Energy bounds for the spin-½ XX–Ising chain with correlated random bonds

An infinite chain has spins Sₙ of length ½ (ħ = 1). A bond of type A adds SˣₙSˣₙ₊₁ + SʸₙSʸₙ₊₁ to H, and one of type B adds 0.25 SᶻₙSᶻₙ₊₁. The letters form a Markov chain: A follows A with probability 1/2, and follows B with probability 1/4. Bound the ground-state energy per site, e.

Bounds are rounded outwards (lower ones down, upper ones up). Gaps come from the printed bounds.

A and B have frequencies 1/3 and 2/3. Share each term equally among the windows of three spins that hold it. H is the sum of the windows' operators, so e is at least the mean of their lowest levels.

bonds | frequency | operator | lowest level
AA | 1/6 | 0.5 (Sˣ₁Sˣ₂ + Sʸ₁Sʸ₂) + 0.5 (Sˣ₂Sˣ₃ + Sʸ₂Sʸ₃) | −√2/4 ≈ −0.3536
AB | 1/6 | 0.5 (Sˣ₁Sˣ₂ + Sʸ₁Sʸ₂) + 0.125 Sᶻ₂Sᶻ₃ | −√65/32 ≈ −0.2519
BA | 1/6 | 0.125 Sᶻ₁Sᶻ₂ + 0.5 (Sˣ₂Sˣ₃ + Sʸ₂Sʸ₃) | −√65/32 ≈ −0.2519
BB | 1/2 | 0.125 Sᶻ₁Sᶻ₂ + 0.125 Sᶻ₂Sᶻ₃ | −0.0625

So e ≥ −0.1742.

On four spins equal shares give −0.1712. Shares may depend on the word, if they still add up along the chain. These optimized and rounded ones do better:

bonds | frequency | operator | lowest level
AAA | 1/12 | 0.3 (Sˣ₁Sˣ₂ + Sʸ₁Sʸ₂) + 0.4 (Sˣ₂Sˣ₃ + Sʸ₂Sʸ₃) + 0.3 (Sˣ₃Sˣ₄ + Sʸ₃Sʸ₄) | −√13/10 ≈ −0.3606
AAB | 1/12 | 0.3 (Sˣ₁Sˣ₂ + Sʸ₁Sʸ₂) + 0.6 (Sˣ₂Sˣ₃ + Sʸ₂Sʸ₃) + 0.15 Sᶻ₃Sᶻ₄ | −0.3455
ABA | 1/24 | 0.1 (Sˣ₁Sˣ₂ + Sʸ₁Sʸ₂) − 0.05 Sᶻ₂Sᶻ₃ + 0.1 (Sˣ₃Sˣ₄ + Sʸ₃Sʸ₄) | −√65/80 ≈ −0.1008
ABB | 1/8 | 0.1 (Sˣ₁Sˣ₂ + Sʸ₁Sʸ₂) + 0.1 Sᶻ₂Sᶻ₃ | −√5/40 ≈ −0.0559
BAA | 1/12 | 0.15 Sᶻ₁Sᶻ₂ + 0.6 (Sˣ₂Sˣ₃ + Sʸ₂Sʸ₃) + 0.3 (Sˣ₃Sˣ₄ + Sʸ₃Sʸ₄) | −0.3455
BAB | 1/12 | 0.15 Sᶻ₁Sᶻ₂ + 0.8 (Sˣ₂Sˣ₃ + Sʸ₂Sʸ₃) + 0.15 Sᶻ₃Sᶻ₄ | −√265/40 ≈ −0.4070
BBA | 1/8 | 0.1 Sᶻ₂Sᶻ₃ + 0.1 (Sˣ₃Sˣ₄ + Sʸ₃Sʸ₄) | −√5/40 ≈ −0.0559
BBB | 3/8 | 0.25 Sᶻ₂Sᶻ₃ | −0.0625

So e ≥ −0.1632.

From above, cut the chain into blocks in symmetrized ground states, so that cut bonds average to zero. For example, open blocks have ground energies −0.500 for A, −0.063 for B, −1.118 for AAA, −0.742 for AAB, −1.002 for ABA, −0.566 for ABB, −0.515 for BAB and −0.188 for BBB. Cuts chosen from left to right, each after seeing the bonds of the longest allowed block and the next bond, give e ≤ −0.125 for blocks of up to 2 spins, −0.146 for 4, −0.1521 for 6, −0.1542 for 8 and −0.15519 for 10.

In the optimized lower bounds below, each window may pass to the next any operator on their common spins, which can beat the shares printed above. A gap is the distance to −0.15519, as a fraction of |e| ≈ 0.15519.

spins | words | equal shares | gap | optimized | gap | time
3 | 4 | −0.1742 | 12% | −0.1742 | 12% | 0.1 s
4 | 8 | −0.1712 | 10% | −0.1619 | 4.3% | 0.5 s
5 | 16 | −0.167 | 7.6% | −0.1593 | 2.6% | 2 s
6 | 32 | −0.166 | 7.0% | −0.1581 | 1.9% | 14 s

Hence −0.1581 ≤ e ≤ −0.15519. The lower bound comes from the optimized windows of six spins in this table, by a separate certificate that is not printed. As an uncertified estimate, a matrix-product state on a typical sample of 1500 bonds has −0.157 per site.